Building the Kantorovich potential of four electrons on 9 sites of a simple cubic lattice

A finite lattice model has four electrons, at most one per site. The sites are A (0,1,0), B (1,1,0), C (1,0,1), D (0,1,1), E (1,1,1), F (0,0,2), G (1,0,2), H (0,1,2), J (1,1,2). The screened pair energy 120 exp(−r/5)/r is rounded to w = 98, 64, 49, 40, 34, 30 at squared distances r² = 1, 2, 3, 4, 5, 6. The mean occupations are ρ = A 0.7, B 0.2, C 0.4, D 0.6, E 0.6, F 0.1, G 0.3, H 0.6, J 0.5. A plan is a mixture of configurations (lists of occupied sites) with these means, and V is the least mean repulsion of any plan. No quantum state with these occupations has less.

The pair energies are
   B  C  D  E  F  G  H  J
A 98 49 98 64 34 30 40 34
B    64 64 98 30 34 34 40
C       64 98 64 98 49 64
D          98 64 49 98 64
E             49 64 64 98
F                98 98 64
G                   64 98
H                      98

Given any potential u on the sites, call a configuration's repulsion minus its sum of u its net energy. If c is the lowest of the 126 net energies, averaging gives V ≥ c + Σ u_i ρ_i. Start from the Hartree potential Σ_{j≠i} w_ij ρ_j, rounded: u = A 190, B 245, C 242, D 278, E 274, F 243, G 232, H 230, J 249. The lowest is BDFJ, with c = 326 − 245 − 278 − 243 − 249 = −689, so V ≥ −689 + 966.4 = 277.4.

If every lowest configuration has at most k electrons in a set S, but ρ(S) > k, raising u on S by δ gains δ(ρ(S) − k), until a fuller configuration ties. Each step scans many sets for an S with a large gain. It lists the configurations that are lowest, then one that ties with them soonest and its present net energy.
1. S = ADEHJ has ρ = 3 but gets 2 from BDFJ. AEHJ has 4 there, at 398 − 190 − 274 − 230 − 249 = −545, so δ = 144/2 = 72. Now u = (262, 245, 242, 350, 346, 243, 232, 302, 321), c = −833, V ≥ 349.4.
2. S = C has ρ = 0.4 but gets none from AEHJ, BDFJ. ACDJ has 1 there, at 373 − 262 − 242 − 350 − 321 = −802, so δ = 31. Now u = (262, 245, 273, 350, 346, 243, 232, 302, 321), c = −833, V ≥ 361.8.
3. S = CDEGH has ρ = 2.5 but gets at most 2 from ACDJ, AEHJ, BDFJ. ACEH has 3 there, at 364 − 262 − 273 − 346 − 302 = −819, so δ = 14. Now u = (262, 245, 287, 364, 360, 243, 246, 316, 321), c = −861, V ≥ 368.8.
4. S = ABDFH has ρ = 2.2 but gets 2 from ACDJ, ACEH, AEHJ. BDHJ has 3 there, at 398 − 245 − 364 − 316 − 321 = −848, so δ = 13. Now u = (275, 258, 287, 377, 360, 256, 246, 329, 321), c = −887, V ≥ 371.4.
5. S = DEG has ρ = 1.5 but gets 1 from ACDJ, ACEH, AEHJ, BDHJ. AEGH has 2 there, at 326 − 275 − 360 − 246 − 329 = −884, so δ = 3. Now u = (275, 258, 287, 380, 363, 256, 249, 329, 321), c = −890, V ≥ 372.9.
6. S = ABDE has ρ = 2.1 but gets 2 from ACDJ, ACEH, AEGH, AEHJ, BDHJ. ADEH has 3 there, at 462 − 275 − 380 − 363 − 329 = −885, so δ = 5. Now u = (280, 263, 287, 385, 368, 256, 249, 329, 321), c = −900, V ≥ 373.4.
7. S = BCDEG has ρ = 2.1 but gets at most 2 from ACDJ, ACEH, ADEH, AEGH, AEHJ, BDHJ. CDEH has 3 there, at 471 − 287 − 385 − 368 − 329 = −898, so δ = 2. Now u = (280, 265, 289, 387, 370, 256, 251, 329, 321), c = −904, V ≥ 373.6.
8. S = EJ has ρ = 1.1 but gets 1 from ACDJ, ACEH, ADEH, AEGH, BDHJ, CDEH. ADEJ has 2 there, at 456 − 280 − 387 − 370 − 321 = −902, so δ = 2. Now u = (280, 265, 289, 387, 372, 256, 251, 329, 323), c = −906, V ≥ 373.8.
9. S = F has ρ = 0.1 but gets none from ACDJ, ACEH, ADEH, ADEJ, AEGH, AEHJ, BDHJ, CDEH. BDFJ has 1 there, at 326 − 265 − 387 − 256 − 323 = −905, so δ = 1. Now u = (280, 265, 289, 387, 372, 257, 251, 329, 323), c = −906, V ≥ 373.9.

The lowest configurations can now be mixed into ρ, and such a plan attains the bound:
probability | configuration | repulsion | sum of u
0.3 | AEGH | 64 + 30 + 40 + 64 + 64 + 64 = 326 | 1232
0.2 | ACDJ | 49 + 98 + 34 + 64 + 64 + 64 = 373 | 1279
0.1 | ACEH | 49 + 64 + 40 + 98 + 49 + 64 = 364 | 1270
0.1 | ADEJ | 98 + 64 + 34 + 98 + 64 + 98 = 456 | 1362
0.1 | BDFJ | 64 + 30 + 40 + 64 + 64 + 64 = 326 | 1232
0.1 | BDHJ | 64 + 34 + 40 + 98 + 64 + 98 = 398 | 1304
0.1 | CDEH | 64 + 98 + 49 + 98 + 98 + 64 = 471 | 1377
Hence V = 0.3·326 + 0.2·373 + 0.1·364 + 0.1·456 + 0.1·326 + 0.1·398 + 0.1·471 = 373.9, which is 108.96 below the mean field, Σ_{i<j} w_ij ρ_i ρ_j = 482.86. Relative to that 108.96, the gap was 89% initially, 11% after step 2, 0.92% after step 5, 0.28% after step 7 and 0.092% after step 8.